Confining the equilibrium size of ¹A₁ in two electrons on four charges 1/2 (butterfly)

Two electrons move in the continuum around fixed point charges: two equilateral triangles of side R share the edge X(1)–X(2) and have their tips at X(3) and X(4), with a dihedral angle of 120°. In atomic units Ĥ = h₁ + h₂ + 1/r₁₂ + C/R, with h = −∇²/2 − (1/2)/r_X(1) − (1/2)/r_X(2) − (1/2)/r_X(3) − (1/2)/r_X(4). Here C/R is the centres' exact repulsion, so C is 5·(1/4)/1 + (1/4)/1.5 ≈ 1.417. The point group is C2v, with X(1) at (0.50, 0, −0.22)R, X(2) at (−0.50, 0, −0.22)R, X(3) at (0, 0.75, 0.22)R and X(4) at (0, −0.75, 0.22)R. E(R) is the lowest level in ¹A₁ (totally symmetric). Where is its minimum, with the shape held fixed?

Bounds are rounded outwards (lower ones down, upper ones up), C is rounded down in the bound for small R, and each chord's constant term comes from its rounded slope. Gaps and percentages come from the printed numbers, and the gaps are rounded up.

At each size, h is replaced by certified lower bounds on its levels, and 1/r₁₂ by the smaller (Q r₁₂ Q)⁻¹ on a set Q of orbital pairs. That is Bazley's lower bound on E, and it also gives a ρ below the next level. A normalized ψ of K correlated Gaussians gives the upper bound λ, with residual r = (Ĥ − λ)ψ. For a shift c that makes Ĥ + c positive, (Ĥ − E)(Ĥ − ρ)/(Ĥ + c) ≥ 0. This weighted form of Temple's inequality puts E within the gap μ(ρ + c)/(ρ − λ) of λ, for a certified μ ≥ ⟨r|(Ĥ + c)⁻¹|r⟩, rounded up far enough to cover the rounding of λ. An uncertified scan with a small basis locates the well and guides the choice of sizes. At R = 1.85, where ρ = −0.313 and c = 1.885:

K | λ | weighted gap
8 | −0.5905 | 0.00435·1.572/0.2775 ≤ 0.0247
16 | −0.59206 | 0.000781·1.572/0.27906 ≤ 0.00440
32 | −0.592321 | 0.000124·1.572/0.279321 ≤ 0.000698
64 | −0.5923628 | 1.40×10⁻⁵·1.572/0.2793628 ≤ 0.0000788
128 | −0.5923672 | 1.88×10⁻⁶·1.572/0.2793672 ≤ 0.0000106
256 | −0.59236783 | 2.51×10⁻⁷·1.572/0.27936783 ≤ 0.00000142

The well's lowest upper bound is U = −0.59236783, at R = 1.85. Other sizes, each with its own c, can do with fewer Gaussians where they lie well above that:

R | Bazley | ρ | K | λ | weighted gap | best lower bound L | seconds
0.9 | −0.3794 | 0.085 | 8 | −0.3524 | 0.00548·2.811/0.4374 ≤ 0.0353 | −0.3794 | 5.9
1.52 | −0.5949 | −0.257 | 32 | −0.579447 | 0.000119·1.801/0.322447 ≤ 0.000665 | −0.580112 | 7.8
1.77 | −0.6045 | −0.303 | 128 | −0.5917915 | 1.86×10⁻⁶·1.627/0.2887915 ≤ 0.0000105 | −0.5918020 | 32
1.83 | −0.6046 | −0.310 | 256 | −0.59233780 | 3.30×10⁻⁷·1.586/0.28233780 ≤ 0.00000186 | −0.59233966 | 130
1.843 | −0.6044 | −0.312 | 256 | −0.59236542 | 2.46×10⁻⁷·1.57/0.28036542 ≤ 0.00000138 | −0.59236680 | 130
1.85 | −0.6042 | −0.313 | 256 | −0.59236783 | 2.51×10⁻⁷·1.572/0.27936783 ≤ 0.00000142 | −0.59236925 | 120
1.854 | −0.6043 | −0.313 | 256 | −0.59236537 | 2.60×10⁻⁷·1.573/0.27936537 ≤ 0.00000147 | −0.59236684 | 120
1.868 | −0.6041 | −0.314 | 256 | −0.59233529 | 2.59×10⁻⁷·1.558/0.27833529 ≤ 0.00000145 | −0.59233674 | 120
1.93 | −0.6032 | −0.321 | 128 | −0.5918270 | 1.98×10⁻⁶·1.535/0.2708270 ≤ 0.0000113 | −0.5918383 | 35
2.25 | −0.5913 | −0.343 | 32 | −0.582148 | 0.000128·1.378/0.239148 ≤ 0.000738 | −0.582886 | 8.7
4.3 | −0.4722 | −0.360 | 8 | −0.4673 | 0.00536·0.751/0.1073 ≤ 0.0376 | −0.4722 | 6.0
9 | −0.3353 | −0.316 | 8 | −0.3305 | 0.00831·0.667/0.0145 ≤ 0.3823 | −0.3353 | 5.5
19 | −0.2819 | −0.283 | 8 | −0.2808 | no bound | −0.2819 | 4.1

Scaling lengths by R turns R²Ĥ into a kinetic energy plus R times a fixed potential, so R²E is concave and lies above its chords. Between sizes a and b, R²(E − U) is therefore at least its own chord less |U|(R − a)(b − R). Give each size with L > U the reach w = R√((L − U)/|U|), rounded down. By Cauchy–Schwarz, E stays above U between two sizes whose reaches add up to more than the step between them:

R | L − U | w | w + next w, against the step
0.9 | 0.21296783 | 0.539 | 0.757 > 0.62
1.52 | 0.01225583 | 0.218 | 0.2727 > 0.25
1.77 | 0.00056583 | 0.0547 | 0.0673 > 0.06
1.83 | 0.00002817 | 0.0126 | 0.01503 > 0.013
1.843 | 0.00000103 | 0.00243 | —
1.85 | −0.00000142 | no reach | —
1.854 | 0.00000099 | 0.00239 | 0.01589 > 0.014
1.868 | 0.00003109 | 0.0135 | 0.0712 > 0.062
1.93 | 0.00052953 | 0.0577 | 0.3417 > 0.32
2.25 | 0.00948183 | 0.284 | 2.214 > 2.05
4.3 | 0.12016783 | 1.93 | 7.85 > 4.7
9 | 0.25706783 | 5.92 | 19.62 > 10
19 | 0.31046783 | 13.7 | —

For small R, uniting the centres and dropping the electrons' repulsion (1s², charge 2) gives E ≥ −4 + 1.4166/R, which is at least −0.46 up to R = 0.4. Its reach there is 0.189, and 0.728 > 0.5 joins it to R = 0.9. For large R, the lowest level of h is above −0.2047 at R = 19 and never falls on stretching (Lieb and Simon), so from there on E ≥ −0.4094 > U. Over all R, then, E is lowest between R = 1.843 and 1.854 (±0.30%). The chords there, rounded down to R²E ≥ 2.02191191 − 2.18880847R and 2.02793597 − 2.19206472R, keep E above −0.5923704 and −0.5923693, so that minimum is in [−0.5923704, −0.59236783]. The minimum is between 0.34236783 and 0.3423704 below separated centres with one 1s electron on a charge 1/2 and one 1s electron on another charge 1/2 (−1/8 − 1/8 = −0.25), a depth known to ±0.00038%. Other ways of breaking up, or of changing shape, may lie lower. Bazley's bounds alone first exceed U at R = 0.9 and 2.25, going outwards.